Do 5dπ and 5gπ cross in NHe⁸⁺?

An electron in ℝ³ has H = −½Δ − 7/r_A − 2/r_B in atomic units, with A and B fixed R apart. In ξ = (r_A+r_B)/R and η = (r_B−r_A)/R, the level 5dπ has axial angular momentum m = 1, 2 nodes in ξ and one node in η, and 5gπ has m = 1, no node in ξ and 3 nodes in η (the names are those of the united atom). Are their energies E(R) ever equal?

Bounds are rounded outwards (lower ones down, upper ones up). The column "apart by at least" and the percentage come from the printed bounds.

5dπ starts from charge 9's 5d as −81/50 − 0.08640R². 4pπ and 5dπ never cross, so at large R they end at −49/32 (n = 4 on A) and −49/50 (n = 5 on A), 5dπ with parabolic numbers n₁ = 2, n₂ = 1. There it is about −49/50 − 2/R + 15/(7R²).
5gπ starts from charge 9's 5g as −81/50 − 0.02225R². 2pπ, 3dπ, 4fπ and 5gπ never cross, so at large R they end at −49/8 (n = 2 on A), −49/18 (n = 3 on A), −49/32 (n = 4 on A) and −49/50 (n = 5 on A), 5gπ with parabolic numbers n₁ = 0, n₂ = 3. There it is about −49/50 − 2/R − 45/(7R²).
These series put 5dπ lower at small R and 5gπ lower at large R.

With E = −2p²/R², 2r_Ar_B(H−E) is the sum of X = −∂(ξ²−1)∂ + 1/(ξ²−1) + p²(ξ²−1) − 9Rξ on ξ > 1 and Y = −∂(1−η²)∂ + 1/(1−η²) + p²(1−η²) − 5Rη on |η| < 1. 5dπ pairs X's third eigenvalue α with Y's second β, and 5gπ the lowest with the fourth. As α + β grows with p and vanishes at the level, a level is above a trial energy exactly when its α + β > 0 there. On Laguerre and Legendre series, X and Y are diagonal plus a sum of squares. Dropping the squares beyond a cut gives exact floors under α and β, and zeroing the coefficients beyond it gives ceilings.
At R = 0.5 and p = 0.451, 5dπ has α ≤ −6.21 and β ≤ 6.19, so α + β ≤ −0.02; 5gπ has α ≥ −20.12 and β ≥ 20.14, so α + β ≥ 0.02. So 5dπ < −2(0.451/0.5)² < 5gπ.
At R = 0.8 and p = 0.722, 5dπ has α ≥ −6.41 and β ≥ 6.45, so α + β ≥ 0.04; 5gπ has α ≤ −20.43 and β ≤ 20.36, so α + β ≤ −0.07. So 5gπ < −2(0.722/0.8)² < 5dπ.
Hence they cross between 0.5 and 0.8. At 0.8, cuts at N Laguerre and L Legendre terms give:
N | L | 5gπ | 5dπ | apart by at least | time
4 | 5 | [−1.66, −1.63] | [−2.06, −1.61] | overlap | 6 ms
5 | 5 | [−1.66, −1.63] | [−1.84, −1.62] | overlap | 6 ms
6 | 5 | [−1.659, −1.633] | [−1.663, −1.623] | overlap | 6 ms
7 | 7 | [−1.6345, −1.6344] | [−1.6235, −1.6234] | 0.0109 | 7 ms

Bisecting [0.5, 0.8], with cuts that enclose each level to 1/30 of their difference before rounding:
R | 5dπ | 5gπ | lower | N, L (each the larger of the two levels')
0.6 | [−1.6305, −1.6303] | [−1.6281, −1.6280] | 5dπ | 8, 7
0.7 | [−1.6281, −1.6280] | [−1.6311, −1.6310] | 5gπ | 7, 7
0.65 | [−1.629487, −1.629486] | [−1.629506, −1.629505] | 5gπ | 9, 8
0.62 | [−1.6302, −1.6300] | [−1.6287, −1.6286] | 5dπ | 8, 7
0.64 | [−1.62972, −1.62970] | [−1.62922, −1.62920] | 5dπ | 8, 7
0.645 | [−1.62961, −1.62960] | [−1.62937, −1.62935] | 5dπ | 8, 7
0.648 | [−1.629534, −1.629532] | [−1.629450, −1.629446] | 5dπ | 8, 7
A crossing lies in [0.648, 0.65], a range of 0.31%. The product RE falls as R grows, by the virial theorem, so the energy there is between 0.65×(−1.6295)/0.648 ≥ −1.635 and 0.648×(−1.6295)/0.65 ≤ −1.624, using long cuts for 5dπ's floor at 0.65 and its ceiling at 0.648.

There, uncertified, 5dπ has kinetic energy 1.614, ⟨ξ⟩ = 4.67 and ⟨η⟩ = −0.05 in its eigenfunctions of X and Y, and 5gπ has 1.649, 7.65 and −0.04, so the slopes differ by 0.035/0.648 ≈ 0.054. Both have m = 1, yet the non-crossing rule fails, because α is a further conserved quantity: about −6.31 for 5dπ and −20.2 for 5gπ.

Since RE falls, on a stretch [x, y] the difference 5dπ − 5gπ is at least (y × 5dπ's floor at y − x × 5gπ's ceiling at x)/y:
on [1.421, 1.5], (1.421×1.66 − 1.5×1.56)/1.5 ≥ 0.0125;
on [1.355, 1.421], (1.355×1.66 − 1.421×1.57)/1.421 ≥ 0.0128;
on [1.299, 1.355], (1.299×1.658 − 1.355×1.572)/1.355 ≥ 0.0174;
on [1.251, 1.299], (1.251×1.656 − 1.299×1.579)/1.299 ≥ 0.0158;
on [1.209, 1.251], (1.209×1.653 − 1.251×1.584)/1.251 ≥ 0.0135;
on [1.173, 1.209], (1.173×1.651 − 1.209×1.589)/1.209 ≥ 0.0128;
on [1.141, 1.173], (1.141×1.649 − 1.173×1.592)/1.173 ≥ 0.0120;
on [0.8, 0.8012], (0.8×1.634 − 0.8012×1.624)/0.8012 ≥ 0.00755.
With 30 more such stretches, not shown, that excludes a crossing from 0.8 to 1.5.